Closed-form bounds for a C₂₁H₁₅ radical with four hexagons in the Hubbard model

The molecule is C₂₁H₁₅, with the SMILES [CH2]c1ccc2ccc3c(-c4ccccc4)cccc3c2c1. Its 21 carbons, numbered in that order, have one π orbital each, and the 24 bonds are 1–2–…–15, 16–17–18–19–20–21, 2–21, 5–20, 8–19, 9–16 and 10–15. The Hamiltonian is H = −t Σ hᵢⱼ + U Σ nᵢ↑nᵢ↓, where hᵢⱼ = Σσ (c†ᵢσ cⱼσ + h.c.) hops along a bond. Here t = 1 and U = 12, so energies are in units of t.

We bracket E₀, the lowest energy of this finite lattice model with 21 π electrons, from the bond graph and its spectrum. Working figures are rounded, while bounds come from interval arithmetic.

Bounds are rounded outwards (lower ones down, upper ones up), and working figures to the nearest. Gaps and percentages come from the printed bounds.

The graph is bipartite, with the 11 atoms 1, 3, 5, 7, 9, 11, 13, 15, 17, 19 and 21 on one sublattice and 10 on the other, so by Lieb's theorem the ground state has spin 1/2. Its adjacency matrix A has one zero eigenvalue, and the others are ±x, where y = x² solves y¹⁰ − 24y⁹ + 242y⁸ − … + 199 = 0. So x = 2.49304, 2.20277, 1.92571, 1.61279, 1.44194, 1.22484, 1.07012, 1, 0.74225 and 0.58959. Dropping the repulsion gives E₀ ≥ −2Σx ≥ −28.607.

Langer and Mattis's bound splits H − 63 by spin, into two copies of Tσ + 3Σsᵢ(nᵢσ − ½), where Tσ is one spin's hopping and sᵢ = 2nᵢ,−σ − 1 = ±1 is conserved. With s the diagonal matrix of those signs, each is at least −½tr√(A² + 9 − 3(As + sA)). Changing sign on one sublattice reverses only the last term, so by concavity it can be dropped:
E₀ ≥ 63 − tr√(A² + 9) ≈ 63 − 2(3.9007 + 3.7219 + 3.5649 + 3.4060 + 3.3285 + 3.2404 + 3.1851 + 3.1623 + 3.0905 + 3.0574) − 3 = −7.3154, and the certified bound is E₀ ≥ −7.316.

Counting closed walks avoids the eigenvalues. From tr A² = 48, Jensen's inequality gives E₀ ≥ 63 − 21√(16/7 + 9) ≥ −7.548. The graph has 24 bonds, 34 two-bond paths, 48 three-bond paths, seven three-armed stars and four 6-cycles, so tr A⁴ = 2×24 + 4×34 = 184 and tr A⁶ = 2×24 + 12×34 + 6×48 + 12×7 + 12×4 = 876. The Gauss rule with these moments of y = x² has nodes at the roots of 390y² − 2391y + 2048, 1.0294 and 5.1014, with weights 14.5209 and 6.4791. It can only overestimate √(y + 9), whose fourth derivative is negative, so E₀ ≥ −7.317, which recovers 99.6% of the 0.232 that Jensen lost.

For upper bounds, let the two spins fill the negative levels of −A with opposite staggered potentials ±Δ. At Δ = 5.8, with ω = √(x² + Δ²), each eigenvalue ±x contributes −x²/ω to the hopping energy and Δ/ω to the total staggered moment.

x | eigenvalues | ω | x²/ω | Δ/ω
2.49304 | 2 | 6.31310 | 0.98450 | 0.91872
2.20277 | 2 | 6.20421 | 0.78208 | 0.93485
1.92571 | 2 | 6.11133 | 0.60680 | 0.94906
1.61279 | 2 | 6.02006 | 0.43207 | 0.96345
1.44194 | 2 | 5.97655 | 0.34789 | 0.97046
1.22484 | 2 | 5.92792 | 0.25308 | 0.97842
1.07012 | 2 | 5.89789 | 0.19416 | 0.98340
1.00000 | 2 | 5.88558 | 0.16991 | 0.98546
0.74225 | 2 | 5.84730 | 0.09422 | 0.99191
0.58959 | 2 | 5.82989 | 0.05963 | 0.99487
0.00000 | 1 | 5.80000 | 0.00000 | 1.00000

The hopping energy is −7.84868, and the moment per atom is m = 0.968629. Each atom's double occupancy is (1 − mᵢ²)/4, and uneven moments only lower the total, so this spin-density wave's repulsion is at most 63(1 − m²) ≈ 3.89075, and E₀ ≤ −3.957. A self-consistent unrestricted determinant reaches −3.961, with |n↑ − n↓| = 0.99 (1), 0.97 (3, 4, 6, 7, 11, 12, 13, 14, 15, 16, 17, 18, 21) and 0.96 (2, 5, 8, 9, 10, 19, 20) on the atoms in brackets.

A product of singlets puts the six-electron ground state on the hexagons {2, 3, 4, 5, 20, 21}, {8, 9, 16, 17, 18, 19} and {10, 11, 12, 13, 14, 15} (at most −1.3998 each) and the two-electron one on 6–7 (6 − √40 = −0.3246), and leaves one electron on atom 1. The other five bonds average to zero, so E₀ ≤ −4.523.

With the product of singlets, −7.316 ≤ E₀ ≤ −4.523, a gap of 62% of that state's binding energy from separate atoms. Redoing the closed-form constructions at other U gives:

U | E₀ ≥ | ≤ spin-density wave | ≤ product of singlets | gap to the best of these
0.5 | −26.238 | −25.987 | −23.591 | 0.97%
1 | −24.127 | −23.375 | −21.364 | 3.2%
2 | −20.592 | −18.221 | −17.464 | 13%
4 | −15.588 | −11.019 | −11.834 | 32%
8 | −10.102 | −5.861 | −6.616 | 53%
16 | −5.686 | −2.982 | −3.427 | 66%